Temple's inequality for a lattice exciton on two triangles that share a side

The bonds ⟨ij⟩ are 1–2, 1–3, 2–3, 2–4, 3–4. An electron hops with amplitude −t and a hole with −t′. They have energy U on the same site and V on bonded sites. Enclose the lowest eigenvalue E₀ for
  (a) t = 1 on 2–3 and 3 elsewhere; t′ = 1 on 2–3 and 3 elsewhere; U = −8; V = −1
  (b) t = 1; t′ = 4; U = −2; V = 0
  (c) t = 1; t′ = 3; U = −2; V = 0

Bounds on energies and overlaps are rounded outwards (lower ones down, upper ones up). Percentages come from the rounded numbers as printed.

(a) Let ψ depend on the particles' sites, in the order named. No off-diagonal element is positive, so by Perron–Frobenius some ground state is nonnegative and has every symmetry. Up to the site permutations (1 4) and (2 3), the amplitudes (with their weights) are ψ₁ on [1,1] (2), ψ₂ on [1,2] (4), ψ₃ on [1,4] (2), ψ₄ on [2,1] (4), ψ₅ on [2,2] (2), ψ₆ on [2,3] (2). The weight w counts the configurations that share an amplitude. H is symmetric for the squared norm Σ wψ², and ⟨H⟩ = Σ wψ(Hψ)/Σ wψ². On the amplitudes, H acts as
  (Hψ)₁ = −8ψ₁ − 6ψ₂ − 6ψ₄
  (Hψ)₂ = −3ψ₁ − 2ψ₂ − 3ψ₃ − 3ψ₅ − 3ψ₆
  (Hψ)₃ = −6ψ₂ − 6ψ₄
  (Hψ)₄ = −3ψ₁ − 3ψ₃ − 2ψ₄ − 3ψ₅ − 3ψ₆
  (Hψ)₅ = −6ψ₂ − 6ψ₄ − 8ψ₅ − 2ψ₆
  (Hψ)₆ = −6ψ₂ − 6ψ₄ − 2ψ₅ − ψ₆

Delete row and column 5. What is left maps (2, 1, 1, 1, 1) to (−28, −14, −12, −14, −13), so none of its levels is below the smallest entry-by-entry ratio of the second vector to the first (Barta). By interlacing, the second level of these equations is at least β = −14. Then ⟨(H − E₀)(H − β)⟩ ≥ 0 gives E₀ ≥ ⟨H⟩ − σ²/(β − ⟨H⟩), for a state of variance σ² with ⟨H⟩ < β (Temple), while E₀ ≤ ⟨H⟩.

ψ = (3, 2, 1, 2, 3, 2) has Hψ = (−48, −31, −24, −31, −52, −32), and
  ⟨ψ|ψ⟩ = 18 + 16 + 2 + 16 + 18 + 8 = 78
  ⟨ψ|Hψ⟩ = −288 − 248 − 48 − 248 − 312 − 128 = −1272
  ⟨Hψ|Hψ⟩ = 4608 + 3844 + 1152 + 3844 + 5408 + 2048 = 20904
So ⟨H⟩ = −1272/78 = −212/13 ≤ −16.3076 and σ² = 20904/78 − (1272/78)² ≈ 2.0592. In terms of the three sums, Temple's bound is (β⟨ψ|Hψ⟩ − ⟨Hψ|Hψ⟩)/(β⟨ψ|ψ⟩ − ⟨ψ|Hψ⟩), so E₀ ≥ [−14·(−1272) − 20904]/[−14·78 + 1272] = −86/5 = −17.2.

ψ = (10, 7, 5, 7, 12, 7) has Hψ = (−164, −116, −84, −116, −194, −115), and
  ⟨ψ|ψ⟩ = 200 + 196 + 50 + 196 + 288 + 98 = 1028
  ⟨ψ|Hψ⟩ = −3280 − 3248 − 840 − 3248 − 4656 − 1610 = −16882
  ⟨Hψ|Hψ⟩ = 53792 + 53824 + 14112 + 53824 + 75272 + 26450 = 277274
So ⟨H⟩ = −16882/1028 = −8441/514 ≤ −16.4221 and σ² = 277274/1028 − (16882/1028)² ≈ 0.0338. Then E₀ ≥ [−14·(−16882) − 277274]/[−14·1028 + 16882] = −6821/415 ≥ −16.4362. This state's squared overlap with the ground state is at least (β − ⟨H⟩)/(β − E₀) (Eckart), and so by the lower bound at least 0.994.

Hence −16.4362 ≤ E₀ ≤ −16.4221, a gap of 0.17% of the trial energy's depth below the best unsymmetrized configuration (at −8). Numerically (uncertified) E₀ ≈ −16.4249, so the lower bound has 80% of the slack.

(b) Now
  (Hψ)₁ = −2ψ₁ − 8ψ₂ − 2ψ₄
  (Hψ)₂ = −4ψ₁ − 4ψ₂ − 4ψ₃ − ψ₅ − ψ₆
  (Hψ)₃ = −8ψ₂ − 2ψ₄
  (Hψ)₄ = −ψ₁ − ψ₃ − ψ₄ − 4ψ₅ − 4ψ₆
  (Hψ)₅ = −2ψ₂ − 8ψ₄ − 2ψ₅ − 5ψ₆
  (Hψ)₆ = −2ψ₂ − 8ψ₄ − 5ψ₅

Delete row and column 6. What is left maps (5, 5, 4, 2, 3) to (−54, −59, −44, −23, −32), so β = −59/5.

ψ = (2, 3, 2, 3, 4, 4) has Hψ = (−34, −36, −30, −39, −58, −50), and
  ⟨ψ|ψ⟩ = 8 + 36 + 8 + 36 + 32 + 32 = 152
  ⟨ψ|Hψ⟩ = −136 − 432 − 120 − 468 − 464 − 400 = −2020
  ⟨Hψ|Hψ⟩ = 2312 + 5184 + 1800 + 6084 + 6728 + 5000 = 27108
So ⟨H⟩ = −2020/152 = −505/38 ≤ −13.2894 and σ² = 27108/152 − (2020/152)² ≈ 1.7320. Then E₀ ≥ [−(59/5)·(−2020) − 27108]/[−(59/5)·152 + 2020] = −4090/283 ≥ −14.4523.

ψ = (6, 7, 5, 7, 10, 9) has Hψ = (−82, −91, −70, −94, −135, −120), and
  ⟨ψ|ψ⟩ = 72 + 196 + 50 + 196 + 200 + 162 = 876
  ⟨ψ|Hψ⟩ = −984 − 2548 − 700 − 2632 − 2700 − 2160 = −11724
  ⟨Hψ|Hψ⟩ = 13448 + 33124 + 9800 + 35344 + 36450 + 28800 = 156966
So ⟨H⟩ = −11724/876 = −977/73 ≤ −13.3835 and σ² = 156966/876 − (11724/876)² ≈ 0.0652. Then E₀ ≥ [−(59/5)·(−11724) − 156966]/[−(59/5)·876 + 11724] ≥ −13.4248. This state's squared overlap with the ground state is at least 0.974.

Hence −13.4248 ≤ E₀ ≤ −13.3835, a gap of 0.36% of the trial energy's depth below the best unsymmetrized configuration (at −2). Numerically E₀ ≈ −13.3875, so the lower bound has 90% of the slack.

(c) Now
  (Hψ)₁ = −2ψ₁ − 6ψ₂ − 2ψ₄
  (Hψ)₂ = −3ψ₁ − 3ψ₂ − 3ψ₃ − ψ₅ − ψ₆
  (Hψ)₃ = −6ψ₂ − 2ψ₄
  (Hψ)₄ = −ψ₁ − ψ₃ − ψ₄ − 3ψ₅ − 3ψ₆
  (Hψ)₅ = −2ψ₂ − 6ψ₄ − 2ψ₅ − 4ψ₆
  (Hψ)₆ = −2ψ₂ − 6ψ₄ − 4ψ₅

Delete row and column 6. What is left maps (5, 5, 4, 3, 4) to (−46, −46, −36, −24, −36), so β = −46/5.

ψ = (2, 2, 1, 2, 3, 3) has Hψ = (−20, −21, −16, −23, −34, −28), and
  ⟨ψ|ψ⟩ = 8 + 16 + 2 + 16 + 18 + 18 = 78
  ⟨ψ|Hψ⟩ = −80 − 168 − 32 − 184 − 204 − 168 = −836
  ⟨Hψ|Hψ⟩ = 800 + 1764 + 512 + 2116 + 2312 + 1568 = 9072
So ⟨H⟩ = −836/78 = −418/39 ≤ −10.7179 and σ² = 9072/78 − (836/78)² ≈ 1.4333. Then E₀ ≥ [−(46/5)·(−836) − 9072]/[−(46/5)·78 + 836] = −863/74 ≥ −11.6622.

ψ = (9, 10, 7, 10, 15, 13) has Hψ = (−98, −106, −80, −110, −162, −140), and
  ⟨ψ|ψ⟩ = 162 + 400 + 98 + 400 + 450 + 338 = 1848
  ⟨ψ|Hψ⟩ = −1764 − 4240 − 1120 − 4400 − 4860 − 3640 = −20024
  ⟨Hψ|Hψ⟩ = 19208 + 44944 + 12800 + 48400 + 52488 + 39200 = 217040
So ⟨H⟩ = −20024/1848 = −2503/231 ≤ −10.8354 and σ² = 217040/1848 − (20024/1848)² ≈ 0.0379. Then E₀ ≥ [−(46/5)·(−20024) − 217040]/[−(46/5)·1848 + 20024] ≥ −10.8587. This state's squared overlap with the ground state is at least 0.985.

Hence −10.8587 ≤ E₀ ≤ −10.8354, a gap of 0.26% of the trial energy's depth below the best unsymmetrized configuration (at −2). Numerically E₀ ≈ −10.8386, so the lower bound has 86% of the slack.